A massless particle in a rounded cone: local-energy bounds for a nonlocal operator

In the continuum in three dimensions (ħ = c = 1), H = |p| + V(r), where |p| = √(−∇²) and V = √(1 + r²). Bound the lowest level E for ℓ = 0, ℓ = 1 and ℓ = 3. Gaps are relative to the kinetic energy.

Bounds are rounded outwards (lower ones down, upper ones up). Gaps come from the printed numbers.

Dividing out r^ℓ turns each sector into the radial problem in D = 3 + 2ℓ dimensions. The kernel of |p| is negative off the diagonal, so Barta's inequality survives: E ≥ inf L, with L = V + (|p|ψ)/ψ, for any positive ψ. Take ψ = z^h Q(z), with z = a²/(a² + r²), h = (D + 1)/2 and a polynomial Q. Since z^h is the Poisson kernel, |p| acts on it by a derivative in a, and further derivatives give |p|z^(h+j) = z^h Tⱼ(z)/a, with T₀ = 2hz − 1 and Tⱼ₊₁ = Tⱼ + [Tⱼ/2 − (1 − z)(hTⱼ + zTⱼ′)]/(h + j). For each number of terms, a is chosen anew and linear programs choose Q, which is rounded to integers, and interval arithmetic proves each infimum. The tables show L at a few radii, the Ritz upper bound from the same functions, and the gap between the two bounds.

For ℓ = 0, D = 3, and the recursion starts with T₀ = −1 + 4z, T₁ = −1/4 − 2z + 6z², T₂ = −1/8 − z/2 − 3z² + 8z³ and T₃ = −5/64 − z/4 − 3z²/4 − 4z³ + 10z⁴.
- a = 2 and Q = 1 give L = V + (−1 + 4z)/2 ≥ 2.5, tightest at r = 0. This ψ has ⟨|p|⟩ = 3/4 and ⟨V⟩ ≈ 2.02852.
- a = 1.5 and Q = 9 − 4z give L = V + (−16 + 88z − 48z²)/(3Q) ≥ 2.561, tightest at r ≈ 1.4.
- a = 2 and Q = 1 + 794z − 362z² give L = V + (−617 − 5612z + 23400z² − 11584z³)/(8Q) ≥ 2.612, tightest at r ≈ 0 and 1.6.
- a = 2.5 and Q = 1 + 25z + 319z² − 105z³ give L = V + (−2491 − 11472z − 46608z² + 190208z³ − 67200z⁴)/(160Q) ≥ 2.625, tightest at r ≈ 0 and 1.7.
- a = 2.5 and Q = 182 − 1672z + 9251z² − 6248z³ + 657z⁴ + 759z⁵ give L ≥ 2.63956, tightest at r ≈ 1.0 and 2.0.
terms | L(0.25) | L(0.8) | L(1.5) | L(3) | L(8) | lower | upper | gap | lower bound's time
1 | 2.500 | 2.505 | 2.583 | 3.278 | 7.680 | 2.5 | 2.7786 | 28% | 9 ms
2 | 2.609 | 2.607 | 2.565 | 3.149 | 7.571 | 2.561 | 2.6754 | 12% | 0.1 s
3 | 2.619 | 2.635 | 2.613 | 2.886 | 5.725 | 2.612 | 2.6405 | 2.9% | 0.2 s
4 | 2.629 | 2.641 | 2.629 | 2.747 | 3.932 | 2.625 | 2.6400 | 1.5% | 0.3 s
6 | 2.63976 | 2.63968 | 2.63971 | 2.64207 | 5.608 | 2.63956 | 2.639869 | 0.031% | 0.5 s
With up to eight terms Ritz reaches 2.639867, which leaves a gap of 0.031% of the kinetic energy, itself about 0.994.

For ℓ = 1, D = 5, and the recursion starts with T₀ = −1 + 6z, T₁ = −1/6 − 2z + 8z², T₂ = −1/16 − 3z/8 − 3z² + 10z³ and T₃ = −1/32 − 3z/20 − 3z²/5 − 4z³ + 12z⁴.
- a = 2 and Q = 1 give L = V + (−1 + 6z)/2 ≥ 3.213, tightest at r ≈ 1.7. This ψ has ⟨|p|⟩ = 5/4 and ⟨V⟩ ≈ 2.10434.
- a = 2.5 and Q = 1 + 2729z give L = V + (−2735 − 32712z + 130992z²)/(15Q) ≥ 3.262, tightest at r ≈ 1.6.
- a = 3 and Q = 3 − 16z + 37z² give L = V + (−127 + 1734z − 11472z² + 17760z³)/(144Q) ≥ 3.284, tightest at r ≈ 0 and 2.4.
- a = 3 and Q = 1 − 9z + 40z² + 15z³ give L = V + (−79 + 216z − 6432z² + 10880z³ + 5760z⁴)/(96Q) ≥ 3.292, tightest at r ≈ 0 and 2.1.
- a = 2.5 and Q = 506 − 6175z + 31947z² − 42684z³ + 25368z⁴ − 5641z⁵ give L ≥ 3.30726, tightest at r ≈ 1.3 and 2.3.
terms | L(0.3) | L(1) | L(2) | L(4) | L(10) | lower | upper | gap | lower bound's time
1 | 3.478 | 3.314 | 3.236 | 4.223 | 9.665 | 3.213 | 3.3544 | 10% | 4 ms
2 | 3.331 | 3.295 | 3.278 | 3.985 | 8.314 | 3.262 | 3.3093 | 3.4% | 0.1 s
3 | 3.291 | 3.317 | 3.292 | 3.574 | 9.863 | 3.284 | 3.3078 | 1.7% | 0.2 s
4 | 3.298 | 3.316 | 3.294 | 3.464 | 8.140 | 3.292 | 3.3078 | 1.1% | 0.3 s
6 | 3.30803 | 3.30758 | 3.30745 | 3.30781 | 9.389 | 3.30726 | 3.307723 | 0.034% | 0.4 s
With up to eight terms Ritz reaches 3.307716, which leaves a gap of 0.033% of the kinetic energy, itself about 1.38.

For ℓ = 3, D = 9, and the recursion starts with T₀ = −1 + 10z, T₁ = −1/10 − 2z + 12z², T₂ = −1/40 − z/4 − 3z² + 14z³ and T₃ = −1/112 − z/14 − 3z²/7 − 4z³ + 16z⁴.
- a = 2.5 and Q = 1 give L = V + (−2 + 20z)/5 ≥ 4.27, tightest at r ≈ 2.2. This ψ has ⟨|p|⟩ = 9/5 and ⟨V⟩ ≈ 2.5863.
- a = 3 and Q = 1 + 3822z give L = V + (−1916 − 38170z + 229320z²)/(15Q) ≥ 4.288, tightest at r ≈ 1.8.
- a = 3 and Q = 1 + 2259z + 2372z² give L = V + (−1431 − 25505z + 99960z² + 166040z³)/(15Q) ≥ 4.301, tightest at r ≈ 2.2.
- a = 3 and Q = 1 − 20z + 416z² − 208z³ give L = V + (−264 − 1370z − 48960z² + 232960z³ − 116480z⁴)/(105Q) ≥ 4.32, tightest at r ≈ 0 and 2.4.
- a = 3 and Q = 876 − 8481z + 29711z² − 34584z³ + 17492z⁴ − 2944z⁵ give L ≥ 4.34753, tightest at r ≈ 3.9.
terms | L(0.4) | L(1.2) | L(2.5) | L(5) | L(12) | lower | upper | gap | lower bound's time
1 | 4.577 | 4.413 | 4.293 | 5.499 | 11.808 | 4.27 | 4.3863 | 6.0% | 5 ms
2 | 4.306 | 4.305 | 4.330 | 5.366 | 11.047 | 4.288 | 4.3505 | 3.2% | 90 ms
3 | 4.440 | 4.387 | 4.312 | 5.265 | 10.844 | 4.301 | 4.3498 | 2.5% | 0.2 s
4 | 4.336 | 4.371 | 4.322 | 4.959 | 8.390 | 4.32 | 4.3483 | 1.5% | 0.2 s
6 | 4.34921 | 4.34805 | 4.34763 | 4.512 | 12.152 | 4.34753 | 4.348129 | 0.031% | 0.4 s
With up to eight terms Ritz reaches 4.348122, which leaves a gap of 0.030% of the kinetic energy, itself about 1.95.

The step from ℓ = 0 to ℓ = 1 is between 0.66739 and 0.66816.